Lower bounds from spin-reflection positivity for a 12-site piece of the triangular lattice in the attractive Hubbard model

The sites, with one orbital each, lie on a triangular grid:

 1   2
   3   4   5   6
         7   8   9
  10  11  12

The 19 nearest-neighbour bonds are 1–2–3–4–5–6, 7–8–9, 10–11–12, 1–3, 2–4, 4–7, 5–7, 5–8, 6–8, 6–9, 7–11, 7–12 and 8–12. The Hamiltonian is H = −t Σ hᵢⱼ + U Σ nᵢ↑nᵢ↓, where hᵢⱼ = Σσ (c†ᵢσ cⱼσ + h.c.) hops along a bond. Here t = −1 and U = −1, so energies are in units of |t|.

E(N) is the lowest energy of this finite lattice model with N electrons. We certify E(6) and its even neighbours.

Bounds are rounded outwards (lower ones down, upper ones up), unless marked ≈. Differences and percentages come from the printed numbers, and errors marked < are rounded up.

Every multiplet of 6 electrons has a state with three of each spin. Its amplitudes form a 220×220 matrix W, indexed by the up and down occupations a and b. H acts as L(W) = TW + WT + D∘W, where T is the one-body operator for three spinless fermions, ∘ multiplies entries and D(a, b) = −a·b. So D is minus a Gram matrix.

Replacing a Hermitian W by |W| can't raise that term and changes no other, so some lowest state has W₀ ⪰ 0 (Lieb). If W ≻ 0 and L(W) ⪰ eW, then E(6) tr(W₀W) = tr(W₀L(W)) ≥ e tr(W₀W). This matrix form of Barta's bound needs only 220×220 factorizations for 48,400 amplitudes. The one-electron levels are −2.202, −1.817, −1.675, −1 (three times), −0.421, 0.312, 0.835, 1.756, 2.516 and 3.696. W = 1 has L(W) = 2T − 3, so the lowest three give e ≈ 2×(−5.694) − 3 = −14.388. The best determinant found gives −12.38152 and a converged Lanczos vector −12.49241. Errors below are measured from the latter, as shares of the correlation energy between the two, 0.11089.

The matrix exp(−βT) is a number-projected BCS state, and multiplying its entries by exp(−gD), a Gutzwiller factor, keeps it positive. With tr W² = 1 and δ = 10⁻⁷ added to the diagonal, the largest e and the Rayleigh quotient bracket E(6) (a dash is below −100):

β | g = 0 | g = 0.05 | g = 0.1 | g = 0.2 | g = 0.3
0.3 | [−13.35, −8.9] | [−13.38, −8.8] | [−13.41, −8.6] | [−13.47, −8.3] | [−13.6, −7.9]
0.5 | [−13.04, −10.3] | [−13.07, −10.2] | [−13.10, −10.1] | [−13.17, −9.8] | [−13.23, −9.5]
0.7 | [−26, −11.0] | [−12.89, −10.9] | [−12.92, −10.8] | [−12.99, −10.6] | [−13.05, −10.4]
1.5 | [–, −11.96] | [−38, −11.98] | [−15.5, −11.97] | [−12.69, −11.91] | [−12.74, −11.77]
3 | [–, −12.33] | [−47, −12.37] | [−26, −12.401] | [−19.4, −12.404] | [−16.9, −12.33]
10 | [–, −12.32] | [–, −12.36] | [−92, −12.403] | [−68, −12.428] | [−59, −12.392]

The best lower bound here, at β = 1.5 and g = 0.2, errs by 178%, and the best upper bound, at β = 10 and g = 0.2, by 58%. The latter state's own lower bound is worse than that of W = 1. Lanczos vectors grown from W = 1 needn't be positive, so δ is tuned for their lower bounds.

steps | least eigenvalue of W | δ | E(6) ≥ | error | E(6) ≤ | error
4 | −0.04 | 0.1 | −13.35 | 773% | −10.477 | >1000%
8 | −0.02 | 0.1 | −12.79 | 268% | −12.066 | 385%
12 | −0.01 | 0.1 | −12.77 | 250% | −12.466 | 24%
16 | −0.002 | 0.1 | −12.85 | 322% | −12.4906 | 1.6%
24 | −6×10⁻⁵ | 0.003 | −12.62 | 115% | −12.49239 | 0.018%
32 | −10⁻⁶ | 10⁻⁴ | −12.4975 | 4.6% | −12.49241 | <0.010%

After 87 Lanczos steps, W's eigenvalues begin 0.979, 0.115, 0.080, 0.075 and 0.068, and one of the 220 is below 10⁻⁷. With δ = 10⁻⁷ it proves −12.49243 ≤ E(6) ≤ −12.49241, in 0.4 s. Other sectors go the same way.

N | size of W | free electrons | E(N) ≥ | E(N) ≤ | E(N) − E(N − 2)
2 | 12 | −4.404 | −4.6089 | −4.6088 | –
4 | 66 | −8.038 | −8.6782 | −8.6781 | [−4.0694, −4.0692]
6 | 220 | −11.388 | −12.4925 | −12.4924 | [−3.8144, −3.8142]
8 | 495 | −13.388 | −15.2737 | −15.2735 | [−2.7813, −2.7810]
10 | 792 | −15.388 | −18.0384 | −18.0383 | [−2.7649, −2.7646]

So at N = 6 the next pair costs 1.0329 to 1.0334 more than the last, against 1.350 for free electrons.